Building a superpotential for the Cornell potential for bottom–charm mesons, one function at a time

In the continuum in three dimensions, H = −0.4∇² + V(r), in GeV and GeV⁻¹, for a reduced mass of 1.25, with V(r) = −0.4/r + 0.2r. Bound the lowest level E with ℓ = 0 and with ℓ = 1 by factorizing H. Errors are relative to the kinetic energy.

Bounds are rounded outwards (lower ones down, upper ones up). Errors come from the printed numbers, unless stated otherwise.

For ℓ = 0 and any φ(r), let A = d/dr − 1/r + φ. On reduced radial functions H = 0.4A†A + L, where L = V + 0.4(φ′ + 2φ/r − φ²), so E ≥ inf L (Barta), as A†A ≥ 0. If the solution of Au = 0 has a finite norm and energy, it gives the upper bound ⟨L⟩. Maximizing inf L is a convex problem. Of 32 candidate terms, each step adds the one that does best and can be rounded and proved in interval arithmetic, with near ties going to the shorter formula. A few of the others, picked by rank, are compared with it, using unrounded and uncertified optima. The tables give each step's bounds, L at a few radii, and the time to round and prove the lower bound. Errors are measured from the middle of the node count's interval.

1. Alone, √(1 + r) leaves an error of 6.2%. Using a constant instead would make it 4.8 times as large, and using 1/(5 + r) instead would make it 7.5 times as large. With φ = 0.57√(1 + r), L = −0.4/r − 0.12996 + 0.07004r + 0.456√(1 + r)/r + 0.114/√(1 + r) ≥ 0.26, tightest at r ≈ 1.3. Here u = r exp(−0.38(1 + r)^(3/2)).
2. Adding r/√(25 + r²) removes 93% of the error. That gain would be 87% as large with e^(−0.2r), 79% with √(5 + r) and under 1% with 1/r. With φ = 0.5√(1 + r) + 0.376r/√(25 + r²), L = −0.4/r − 0.1 + 0.1r + 0.4√(1 + r)/r + 0.1/√(1 + r) − 0.1504r√(1 + r)/√(25 + r²) + 0.4512/√(25 + r²) − 0.0565504r²/(25 + r²) − 0.1504r²/(25 + r²)^(3/2) ≥ 0.2792, tightest at r ≈ 1.6. Here u = r exp(−(1 + r)^(3/2)/3 − 0.376√(25 + r²)).
3. Adding r/(25 + r²) removes 77% of the error. That gain would be 99% as large with r e^(−0.04r²), 80% with √(2 + r) and 64% with 1/r. With φ = 0.5√(1 + r) + 0.55r/√(25 + r²) − 0.89r/(25 + r²), L = −0.4/r − 0.1 + 0.1r + 0.4√(1 + r)/r + 0.1/√(1 + r) − 0.22r√(1 + r)/√(25 + r²) + 0.66/√(25 + r²) + 0.356r√(1 + r)/(25 + r²) − 1.068/(25 + r²) − 0.121r²/(25 + r²) + 0.1716r²/(25 + r²)^(3/2) + 0.39516r²/(25 + r²)² ≥ 0.2803, tightest at r ≈ 1.1 and 2.7.
4. Adding r/(0.25 + r²) removes 61% of the error. That gain would be 81% as large with r e^(−2r). With φ = 0.501√(1 + r) + 0.53r/√(25 + r²) − 0.8004r/(25 + r²) − 0.002r/(0.25 + r²), φ′ = 0.2505/√(1 + r) + 13.25/(25 + r²)^(3/2) + 0.8004(5 + r)(r − 5)/(25 + r²)² + 0.008(1 + 2r)(2r − 1)/(1 + 4r²)² and L ≥ 0.2805, tightest at r ≈ 0.41, 0.98 and 2.4.
5. Adding r e^(−0.04r²) removes 72% of the error. That gain would be 48% as large with r/√(4 + r²). With φ = 0.5√(1 + r) + 0.49r/√(25 + r²) + 0.28r/(25 + r²) − 0.001483r/(0.25 + r²) − 0.03389r e^(−0.04r²), φ′ = 0.25/√(1 + r) + 12.25/(25 + r²)^(3/2) − 0.28(5 + r)(r − 5)/(25 + r²)² + 0.005932(1 + 2r)(2r − 1)/(1 + 4r²)² + 0.0013556(2r² − 25)e^(−0.04r²) and L ≥ 0.280591, tightest at r ≈ 0.27, 1.4 and 2.7.

A validated node count gives 0.280626041 < E < 0.280626042, with a kinetic energy near 0.333.
step | lower | error | upper | error | L(0.2) | L(0.77) | L(1.4) | L(2.3) | L(4) | time
1 | 0.26 | 6.2% | 0.28115 | 0.16% | 0.486 | 0.278 | 0.261 | 0.280 | 0.356 | 10 ms
2 | 0.2792 | 0.43% | 0.280638 | 0.0036% | 0.2856 | 0.2805 | 0.2793 | 0.2802 | 0.2975 | 40 ms
3 | 0.2803 | 0.098% | 0.28062639 | 0.00010% | 0.28479 | 0.28058 | 0.28037 | 0.28041 | 0.28271 | 50 ms
4 | 0.2805 | 0.038% | 0.28062656 | 0.00016% | 0.28150 | 0.28052 | 0.28055 | 0.28051 | 0.28408 | 0.1 s
5 | 0.280591 | 0.011% | 0.2806260447 | 9.6×10⁻⁷% | 0.280666 | 0.280706 | 0.280592 | 0.280596 | 0.280618 | 0.1 s

Refitting without one term multiplies the final unrounded error by ∞ (√(1 + r)), 65 (r/√(25 + r²)), 1.3 (r/(25 + r²)), 9.1 (r/(0.25 + r²)) and 3.8 (r e^(−0.04r²)). At step 4 the dual optimum (uncertified), the lowest-energy distribution that these terms can't rule out, puts probabilities 0.075, 0.519 and 0.406 at r ≈ 0.407, 0.963 and 2.45. Its ⟨r⟩ ≈ 1.53 and ⟨V⟩ ≈ −0.0506 compare with the true 1.53 and −0.0520.

For ℓ = 1, L = V + 0.4(φ′ + 4φ/r − φ²).

1. Alone, √(0.5 + r) leaves an error of 6.9%. Using a constant instead would make it 3.7 times as large, and using 1/(10 + r) instead would make it 4.9 times as large. With φ = 0.53√(0.5 + r), L = −0.4/r − 0.05618 + 0.08764r + 0.848√(0.5 + r)/r + 0.106/√(0.5 + r) ≥ 0.651, tightest at r ≈ 2.4. Here u = r² exp(−53(0.5 + r)^(3/2)/150).
2. Adding r/(100 + r²) removes 96% of the error. That gain would be 98% as large with r e^(−0.01r²). With φ = 0.3536√(0.5 + r) + 12.65r/(100 + r²), L = −0.4/r − 0.025006592 + 0.149986816r + 0.56576√(0.5 + r)/r + 0.07072/√(0.5 + r) − 3.578432r√(0.5 + r)/(100 + r²) + 25.3/(100 + r²) − 74.129r²/(100 + r²)² ≥ 0.67392, tightest at r ≈ 1.6 and 2.9. Here u = r² (100 + r²)^(−6.325) exp(−442(0.5 + r)^(3/2)/1875).
3. Adding r e^(−0.01r²) removes 53% of the error. That gain would be 69% as large with r/√(100 + r²). With φ = 0.3536√(0.5 + r) + 31r/(100 + r²) − 0.18316r e^(−0.01r²), φ′ = 0.1768/√(0.5 + r) − 31(10 + r)(r − 10)/(100 + r²)² + 0.0036632(r² − 50)e^(−0.01r²) and L ≥ 0.67443, tightest at r ≈ 1.6 and 3.2.

A validated node count gives 0.67487817 < E < 0.67487818, with a kinetic energy near 0.346.
step | lower | error | upper | error | L(0.7) | L(1.6) | L(2.5) | L(3.5) | L(5) | time
1 | 0.651 | 6.9% | 0.6761 | 0.35% | 0.858 | 0.675 | 0.652 | 0.674 | 0.745 | 10 ms
2 | 0.67392 | 0.28% | 0.674902 | 0.0069% | 0.67935 | 0.67393 | 0.67400 | 0.67448 | 0.6886 | 50 ms
3 | 0.67443 | 0.13% | 0.6748803 | 0.00061% | 0.67994 | 0.67444 | 0.67459 | 0.67452 | 0.67954 | 50 ms

These factorizations alone put the excitation energy between 0.39380 and 0.39429.